Bound states of a network with ten attractive vertices and three leads

The wires are BD, DE, DF, FH, GI, IL, KM of length 1; AB, BC, DL, FG, HJ, JK of length 2. Half-infinite leads start at A, G and H. A continuous ψ has the energy ∫ψ′² + Σαψ(vertex)², with α = −2 at A, B, F, I, J, K, L and M; α = −1 at C and H; α = 0 at D, E and G. Count the levels λ = −κ² below the continuum, and bound them.

Bounds on λ and κ are rounded outwards (lower ones down, upper ones up), and for the supersolution κ coth κℓ is rounded down and κ/sinh κℓ up. Percentages and factors come from the printed bounds, and are rounded up.

For given vertex values, named after the vertices, the least energy is approached with ψ linear on the wires and nearly constant on the leads:

−3A²/2 − C²/2 + 7D²/2 + E² + F²/2 + 3G²/2 + H²/2 − J² − K²/2 − L²/2 − M² − AB − BC − 2BD − 2DE − 2DF − DL − FG − 2FH − 2GI − HJ − 2IL − JK − 2KM
= −(3/2)(A + B/3)² − (1/2)(C + B)² + (2/3)(B − 3D/2)² + (E − D)² − (M + K)² + (1/2)(K − J)² − (3/2)(J + H/3)² + (2/3)(H − 3F/2)² + (D − F − L/2)² − 2(F + G/4 + L/4)² + (13/8)(G − 8I/13 + L/13)² − (8/13)(I + 3L/2)² + (3/4)L².

With six negative squares, there are exactly six negative levels.

Cutting every wire at its midpoint lowers all levels, and forcing ψ = 0 at a vertex's neighbours raises the lowest. Either way, each attractive vertex is left at the centre of a star, whose κ solves one equation.

vertex | cut star | pinned star
A | κ[1 + tanh(κ)] = 2, κ ≤ 1.109 | κ[1 + coth(2κ)] = 2, κ ≥ 0.98
B | κ[tanh(κ/2) + 2 tanh(κ)] = 2, κ ≤ 1.005 | unbound: Σ1/ℓ = 2 ≥ 2
C | κ[tanh(κ)] = 1, κ ≤ 1.2 | κ[coth(2κ)] = 1, κ ≥ 0.957
F | κ[2 tanh(κ/2) + tanh(κ)] = 2, κ ≤ 1.107 | unbound: Σ1/ℓ = 5/2 ≥ 2
H | κ[1 + tanh(κ/2) + tanh(κ)] = 1, κ ≤ 0.562 | unbound: Σ1/ℓ = 3/2 ≥ 1
I | κ[2 tanh(κ/2)] = 2, κ ≤ 1.544 | unbound: Σ1/ℓ = 2 ≥ 2
J | κ[2 tanh(κ)] = 2, κ ≤ 1.2 | κ[2 coth(2κ)] = 2, κ ≥ 0.957
K, L | κ[tanh(κ/2) + tanh(κ)] = 2, κ ≤ 1.362 | κ[coth(κ) + coth(2κ)] = 2, κ ≥ 0.742
M | κ[tanh(κ/2)] = 2, κ ≤ 2.4 | κ[coth(κ)] = 2, κ ≥ 1.91

So −5.76 ≤ λ₁ ≤ −3.64.

For given vertex values, the least energy plus κ²∫ψ² is a quadratic form. Its matrix Q has the diagonal α + κ×(leads) + Σκ coth κℓ and the off-diagonals −κ/sinh κℓ. At κ = 2.07, (κ coth κℓ, κ/sinh κℓ) is (2.136, 0.531) for ℓ = 1; (2.071, 0.066) for ℓ = 2. Rounded down and applied to (1, 1, 1, 1, 1, 1, 1, 1, 1, 1, 5, 1, 20), Q gives

A: 2.141×1 − 0.066×1 = 2.075
B: 4.278×1 − 0.066×(1 + 1) − 0.531×1 = 3.615
C: 1.071×1 − 0.066×1 = 1.005
D: 8.479×1 − 0.531×(1 + 1 + 1) − 0.066×1 = 6.82
E: 2.136×1 − 0.531×1 = 1.605
F: 4.343×1 − 0.531×(1 + 1) − 0.066×1 = 3.215
G: 6.277×1 − 0.066×1 − 0.531×1 = 5.68
H: 5.277×1 − 0.531×1 − 0.066×1 = 4.68
I: 2.272×1 − 0.531×(1 + 1) = 1.21
J: 2.142×1 − 0.066×(1 + 5) = 1.746
K: 2.207×5 − 0.066×1 − 0.531×20 = 0.349
L: 2.207×1 − 0.066×1 − 0.531×1 = 1.61
M: 0.136×20 − 0.531×5 = 0.065

Such a positive vector with no negative row (a supersolution) makes Q positive semidefinite, so λ₁ ≥ −4.2849. In general Q has one negative pivot for each level below −κ². Take the pivots from A to M.

At κ = 2.062 they are 2.13, 4.25, 1.06, 8.39, 2.10, 4.29, 6.25, 5.19, 2.21, 2.13, 2.19, 2.06, 5.3×10⁻⁵, and at 2.061 the negative one is M's −0.0011, so −4.2519 ≤ λ₁ ≤ −4.2477.
At κ = 1.26 they are 0.536, 1.96, 0.255, 5.38, 1.37, 2.12, 4.00, 2.73, 0.810, 0.538, 0.679, 0.00048, −1.41, and at 1.259 the negative ones are L's −0.0033 and M's −1.4, so −1.5876 ≤ λ₂ ≤ −1.5850.
At κ = 1.051 they are 0.134, 1.00, 0.015, 1.24, 0.777, 0.789, 3.39, 1.57, 0.478, 0.122, −0.131, −1.31, 5.54, and at 1.05 the negative ones are F's −2.2, K's −0.063 and L's −0.58, so −1.1047 ≤ λ₃ ≤ −1.1025.
At κ = 1.01 they are 0.056, 0.087, −0.808, 5.48, 1.19, 1.54, 3.33, 1.90, 0.421, 0.053, −1.03, −1.37, 0.017, and at 1.009 the negative ones are C's −2.0, K's −1.1, L's −1.4 and M's −0.020, so −1.0201 ≤ λ₄ ≤ −1.0180.
At κ = 0.972 they are −0.015, 6.58, 0.00040, 1.34, 0.749, 0.657, 3.16, 1.12, 0.351, −0.049, 1.96, −2.50, −0.998, and at 0.971 the negative ones are A's −0.017, C's −0.0017, J's −0.022, L's −1.8 and M's −0.89, so −0.9448 ≤ λ₅ ≤ −0.9428.
At κ = 0.584 they are −0.707, 0.758, −0.504, 3.36, 0.845, 0.582, 2.13, −0.332, 0.056, −2.30, −0.109, 8.04, 0.056, and at 0.583 the negative ones are A's −0.71, C's −0.51, H's −0.34, J's −2.5, K's −0.12 and M's −0.069, so −0.3411 ≤ λ₆ ≤ −0.3398.

Against those upper bounds, κ² of the deepest cut stars overstates the binding energies by at most 36%, 51%, 69%, 83%, 53% and a factor of 4.3, and the supersolution, with κ set just above the numerical ground state's, overstates the first by at most 0.88%.

With R the inverse of the zero-energy form's matrix, changing one α by −1/Rᵥᵥ makes that form singular, and a level passes through zero.

vertex | α | Rᵥᵥ | the count becomes
A | −2 | −7/24 | 5 for α ≥ 10/7 ≈ 1.43
B | −2 | 27/8 | 7 for α < −62/27 ≈ −2.30
C | −1 | 11/8 | 7 for α < −19/11 ≈ −1.73
D | 0 | 5/6 | 7 for α < −6/5
E | 0 | 11/6 | 7 for α < −6/11 ≈ −0.545
F | −2 | −1/2 | 5 for α ≥ 0
G | 0 | 4/3 | 7 for α < −3/4
H | −1 | 3/8 | 7 for α < −11/3
I | −2 | 11/8 | 7 for α < −30/11 ≈ −2.73
J | −2 | −5/8 | 5 for α ≥ −2/5
K | −2 | 11/8 | 7 for α < −30/11 ≈ −2.73
L | −2 | 4/3 | 7 for α < −11/4
M | −2 | 3/8 | 7 for α < −14/3